Moment hierarchy for the spin-1/2 Heisenberg model on a bond-depleted simple cubic lattice, J = (1, −1, 1, −1)

Spins 1/2 sit on an infinite simple cubic lattice with 1/3 of its bonds removed. Its 3D cell has eight sites (A1, A2, B, C1 to C4, D), and A2(−1,0,0) is A2 shifted by (−1,0,0) cells. Each cell's 16 bonds form four symmetry classes:
class 1, J₁ = 1: A1–A2, A1–A2(−1,0,0) (making chains)
class 2, J₂ = −1: B–D, B–D(1,0,0) (making chains)
class 3, J₃ = 1: A1–C1, A1–C2, A1–C3(−1,0,−1), A1–C4(−1,−1,0), A2–C1(0,0,−1), A2–C2(0,−1,0), A2–C3, A2–C4 (making sheets)
class 4, J₄ = −1: B–C1, B–C2, B–C3(0,1,0), B–C4(0,0,1) (making four-arm stars)
H = Σ J Sᵢ·Sⱼ counts each bond once, with ħ = 1. Bound the ground-state energy per site, e.

Bounds and proved ranges are rounded outwards (lower ends down, upper ends up), and a tiny safety margin can shift even round values. Gaps and percentages come from the printed numbers.

Let c₁, c₂, c₃, c₄ be the means of ⟨S·S⟩ over each class. Then e = 0.25 c₁ − 0.25 c₂ + c₃ − 0.5 c₄. Squares give a first bound. Their four-spin terms cancel by S×S = iS, and an unbonded pair is given its extreme S·S.
Let S be A1's spin, and L₁ the sum over A2, A2(−1,0,0) and L₃ the sum over C1, C2, C3(−1,0,−1), C4(−1,−1,0). For U = −3.37 S − 0.23 L₁ − 0.5 L₃ + iS×(0.46 L₁ + L₃) and V = 1.69 + S·(0.46 L₁ + L₃),
  0 ≤ U†·U + V² = 11.373775 + 5.7822 S·L₁ + 11.49 S·L₃ + 0.2116 L₁² + 0.92 L₁·L₃ + L₃².
On average S·L₁ = 2c₁, S·L₃ = 4c₃, L₁² ≤ 2, L₁·L₃ ≤ 2 and L₃² ≤ 6, so 11.5644 c₁ + 45.96 c₃ ≥ −19.636975.
Multiplying by 0.02176 gives e ≥ −0.42731 + R, with the remainder R = −0.00165 c₁ − 0.25 c₂ − 0.00009 c₃ − 0.5 c₄ (rounded away from zero). Since c₁ ≤ 1/4, c₂ ≤ 1/4, c₃ ≤ 1/4 and c₄ ≤ 1/4, R ≥ −0.18794. So e ≥ −0.6153.

Any state bounds e from above. These repeat a unit along the given cell vectors, perhaps with commuting or disjoint gates on top, so that interval arithmetic can evaluate them on the infinite lattice.
optimized unit | repeated by | e ≤
16 unentangled spins | (1,1,1) (1,0,0) (0,1,−1) | −0.5 + 10⁻⁶
16 spins with 32 commuting gates exp(−iθSᶻSᶻ), one a bond, in local axes | (1,1,1) (1,0,0) (0,1,−1) | −0.5740
one 16-site cluster | (1,1,1) (1,0,0) (0,1,−1) | −0.5492
one 16-site cluster joined by three 4-site and two 2-site gates | (1,1,1) (1,0,0) (0,1,−1) | −0.5755

The matrix ⟨P†Q⟩ over any list of operators is positive semidefinite in every state. A ground state averaged over symmetries keeps its energy, so entries can be equated under translations and 16 point operations, and many vanish or coincide by spin symmetries and time reversal. Optimizing over the remaining entries, or moments, is a semidefinite program, whose dual certificate is verified in interval arithmetic. Lists are centred on A1, B, C1 and D, with 1 included, and reach is the sum of an operator's sites' distances from the centre, in bonds. For example, with A1, A2, C1 as sites 0 to 2, the matrix's real part, summed over components, includes
P \ Q | S₀ | S₁ | S₂ | iS₀×S₁ | iS₀×S₂
S₀ | 3/4 | c₁ | c₃ | −c₁ | −c₃
S₁ | c₁ | 3/4 | ⟨S₁·S₂⟩ | c₁ | 0
S₂ | c₃ | ⟨S₁·S₂⟩ | 3/4 | 0 | c₃
iS₀×S₁ | −c₁ | c₁ | 0 | 3/8 − (1/2)c₁ | (1/2)⟨S₁·S₂⟩
iS₀×S₂ | −c₃ | 0 | c₃ | (1/2)⟨S₁·S₂⟩ | 3/8 − (1/2)c₃

rung | operators added (how many at each centre) | moments | e ≥ | relative gap to −0.5755 | uncertified c₁, c₂, c₃, c₄ | seconds
1 | Sᵢ to reach 1 (7+7+4+3) | 15 | −1.5001 | 161% | −0.75, 0.75, −0.75, 0.75 | <0.1
2 | Sᵢ to reach 3 (61+39+45+23) | 158 | −1.5001 | 161% | −0.75, 0.75, −0.75, 0.75 | 0.1
3 | Sᵢ·Sⱼ on bonds to reach 3 (24+16+18+12) | 224 | −0.7081 | 23% | −0.44, 0.25, −0.41, 0.25 | 0.1
4 | Sᵢ×Sⱼ on bonds to reach 3 (24+16+18+12) | 355 | −0.6083 | 5.7% | −0.27, 0.25, −0.36, 0.24 | 0.3
5 | rank-2 SᵢSⱼ on bonds to reach 3 (24+16+18+12) | 355 | −0.6083 | 5.7% | −0.27, 0.25, −0.36, 0.24 | 0.3
6 | products of spins two steps apart to reach 2 (93+63+48+33) | 824 | −0.5919 | 2.8% | −0.26, 0.25, −0.35, 0.24 | 0.9
7 | three-spin products to reach 2 (60+60+12+4) | 1031 | −0.5905 | 2.6% | −0.26, 0.25, −0.34, 0.24 | 2
8 | Sᵢ to reach 4 (125+85+104+61); Sᵢ·Sⱼ on bonds to reach 5 (78+42+52+30); Sᵢ×Sⱼ on bonds to reach 5 (78+42+52+30); rank-2 SᵢSⱼ on bonds to reach 5 (78+42+52+30); three-spin products to reach 4 (140+116+80+44) | 4444 | −0.5869 | 2.0% | −0.26, 0.25, −0.34, 0.24 | 46
Rank 2 is the symmetric traceless part of the tensor product, and pairs two steps apart get all three products. Three-spin products live on connected triples, as Sᵢ(Sⱼ·Sₖ) and Sᵢ·(Sⱼ×Sₖ). The levels of a three-arm star require 2c₁ + c₃ ≥ −1.25, but rungs 1, 2 and 3 have −2.25, −2.25 and −1.29. Rung 4 has −0.90.

Starting from rung 7's −0.5905, each group of operators is either dropped or extended by one shell, and the extensions' gains were used to choose rung 8:
operators | e ≥ if dropped | next reach (how many) | moments | e ≥ if extended
Sᵢ | −0.5972 | 4 (125+85+104+61) | 1959 | −0.5887
Sᵢ·Sⱼ on bonds | −0.5906 | 5 (78+42+52+30) | 1506 | −0.5904
Sᵢ×Sⱼ on bonds | −0.5946 | 5 (78+42+52+30) | 1966 | −0.5888
rank-2 SᵢSⱼ on bonds | −0.5905 | 5 (78+42+52+30) | 2441 | −0.5905
products of spins two steps apart | −0.5961 | not run | – | –
three-spin products | −0.5919 | 3 (132+100+72+44) | 1494 | −0.5892
Dropping Sᵢ costs most, 0.0067 or 45% of that rung's gap. Adding Sᵢ·Sⱼ on bonds gained 0.792 at first, but only 0.0001 of that is lost by dropping them now.

Rung 8 raises the −0.6153 worked out above to −0.5869, with a separate certificate that isn't printed. So −0.5869 ≤ e ≤ −0.5755, which is 0.0755 to 0.0869 below the unentangled state's −0.5. Quantum Monte Carlo on 768 sites at temperature 1/40 gives an uncertified −0.5802 ± 0.0001, 59% of the way from the lower bound to the upper. Minimizing and maximizing a mean under rung 7 and e ≤ −0.5755 bounds it too.
symmetry-averaged mean | rung 8, uncertified | best trial state | proved range
c₁ | −0.261 | −0.240 | −0.354 to −0.147
c₂ | 0.249 | 0.250 | ≥ 0.187
c₃ | −0.341 | −0.336 | not run
c₄ | 0.237 | 0.234 | ≥ 0.200
S·S on A1–B (2 steps) | −0.231 | not run | −0.300 to −0.135
S·S on A1–C3 (2 steps) | 0.215 | not run | 0.129 to 0.244
S·S on A1–D (3 steps) | −0.209 | not run | −0.300 to −0.048
S·S on A1–B(0,−1,0) (3 steps) | 0.220 | not run | not run
S·S on A1–D(0,−1,0) (4 steps) | 0.217 | not run | not run

At other values of J₃, rung 7 and a state with commuting gates, its repeating unit and angles chosen afresh for each row, give these bounds, beside the rung's uncertified means:
J₃ | e ≥ | e ≤ | relative gap | c₁ | c₂ | c₃ | c₄ | S·S on A1–B
0.25 | −0.3519 | −0.3446 | 2.1% | −0.40 | 0.25 | −0.26 | 0.25 | −0.22
0.5 | −0.4247 | −0.4151 | 2.3% | −0.34 | 0.25 | −0.31 | 0.24 | −0.24
0.75 | −0.5057 | −0.4928 | 2.6% | −0.29 | 0.25 | −0.33 | 0.24 | −0.24
1.25 | −0.6773 | −0.6570 | 3.1% | −0.24 | 0.25 | −0.35 | 0.23 | −0.23
1.5 | −0.7654 | −0.7411 | 3.3% | −0.22 | 0.25 | −0.35 | 0.23 | −0.22
2 | −0.9437 | −0.9110 | 3.6% | −0.20 | 0.25 | −0.36 | 0.23 | −0.21